The critical coupling of a well with an algebraic tail in four dimensions

(a) A particle in four dimensions has H = p² − λv, with ħ = 1, v = y²(1 + 2y²) and y = 1/(1 + r²). Enclose the coupling λ₁ above which it has a negative level.
(b) Enclose the coupling λ₁ above which it has a negative level with angular momentum ℓ = 2. The rest is as in (a).
(c) Enclose the coupling λ₁ above which it has a negative level with angular momentum ℓ = 3. The rest is as in (a).

Bounds are rounded outwards (lower ones down, upper ones up). Gaps and percentages come from the rounded numbers as printed.

(a) The lowest state f is radial. Here ∇²f = f″ + 3f′/r, with weight r³. Below, f, g, h and both sides of the rule for −∇² carry an unwritten factor y, which gives the zero-energy decay. Let G invert f ↦ −∇²f; here −∇² takes yⁿ to (4n + 4)[(n + 2)yⁿ⁺² − nyⁿ⁺¹]. Then 1/λ₁ is the top eigenvalue of the positive Birman–Schwinger operator K = Gv. The trace of K is ∫rv dr/2 = 5/12, so λ₁ ≥ 12/5 = 2.4.

For f > 0 and g = Kf, −∇²g = vf, so Barta's inequality and the Rayleigh quotient of g give inf f/g ≤ λ₁ ≤ ∫vfg/∫vg². Integrals use ∫yⁿ⁺¹/∫yⁿ = n/(n + 2) with that factor squared and the weight, in units of ∫y².

With f = 1, vf = y² + 2y⁴ and g = (1/24)h, where h = 4 + y + y².
  (4 + y + y²)(f/g − 4) = 8 − 4y − 4y² = (1 − y)(8 + 4y) ≥ 0
  ∫vfh = 4 + 1/2 + 27/10 + 2/5 + 2/7 = 276/35
  ∫vh² = 16 + 4 + 123/10 + 18/5 + 19/7 + 3/7 + 1/6 = 4117/105
So λ₁ ≥ 4 and λ₁ ≤ 24·(276/35)/(4117/105) = 864/179 < 4.827.

So 4.000 ≤ λ₁ ≤ 4.827, a gap of 17% of λ₁ itself. Numerically (uncertified) λ₁ ≈ 4.8058. On the same scale the lower bounds 2.400 and 4.000 miss it by 50% and 17%, and the upper by 0.44%.

(b) Writing ψ = r²Yf(r), with Y a spherical harmonic, makes f a radial function in 8 dimensions, with ∇²f = f″ + 7f′/r and weight r⁷. Below, f, g, h and both sides of the rule for −∇² carry an unwritten factor y³, which gives the zero-energy decay. Let G invert f ↦ −∇²f; here −∇² takes yⁿ to (4n + 12)[(n + 4)yⁿ⁺² − nyⁿ⁺¹]. The trace of K is ∫rv dr/6 = 5/36, so λ₁ ≥ 36/5 = 7.2.

Integrals use ∫yⁿ⁺¹/∫yⁿ = (n + 2)/(n + 6) with that factor squared and the weight, in units of ∫y².

With f = 1, vf = y² + 2y⁴ and g = (1/720)h, where h = 17 + 6y + 12y².
  (17 + 6y + 12y²)(f/g − 41/2) = 743/2 − 123y − 246y² = (1 − y)(369 + 246y) + 5/2 ≥ 0
  ∫vfh = 17 + 3 + 115/9 + 2 + 28/11 = 3695/99
  ∫vh² = 289 + 102 + 2555/9 + 92 + 1204/11 + 224/11 + 2016/143 = 1172206/1287
So λ₁ ≥ 41/2 = 20.5 and λ₁ ≤ 720·(3695/99)/(1172206/1287) < 29.51.

So 20.50 ≤ λ₁ ≤ 29.51, a gap of 31% of λ₁ itself. Numerically (uncertified) λ₁ ≈ 28.775. On the same scale the lower bounds 7.20 and 20.50 miss it by 75% and 29%, and the upper by 2.6%.

(c) Writing ψ = r³Yf(r), with Y a spherical harmonic, makes f a radial function in 10 dimensions, with ∇²f = f″ + 9f′/r and weight r⁹. Below, f, g, h and both sides of the rule for −∇² carry an unwritten factor y⁴, which gives the zero-energy decay. Let G invert f ↦ −∇²f; here −∇² takes yⁿ to (4n + 16)[(n + 5)yⁿ⁺² − nyⁿ⁺¹]. The trace of K is ∫rv dr/8 = 5/48, so λ₁ ≥ 48/5 = 9.6.

Integrals use ∫yⁿ⁺¹/∫yⁿ = (n + 3)/(n + 8) with that factor squared and the weight, in units of ∫y².

With f = 1, vf = y² + 2y⁴ and g = (1/1680)h, where h = 23 + 8y + 20y².
  (23 + 8y + 20y²)(f/g − 131/4) = 3707/4 − 262y − 655y² = (1 − y)(917 + 655y) + 39/4 ≥ 0
  ∫vfh = 23 + 4 + 18 + 28/11 + 560/143 = 669/13
  ∫vh² = 529 + 184 + 6126/11 + 168 + 33152/143 + 5760/143 + 4800/143 = 249333/143
So λ₁ ≥ 131/4 > 32.7 and λ₁ ≤ 1680·(669/13)/(249333/143) < 49.6.

So 32.7 ≤ λ₁ ≤ 49.6, a gap of 35% of λ₁ itself. Numerically (uncertified) λ₁ ≈ 47.92. On the same scale the lower bounds 9.6 and 32.7 miss it by 80% and 32%, and the upper by 3.5%.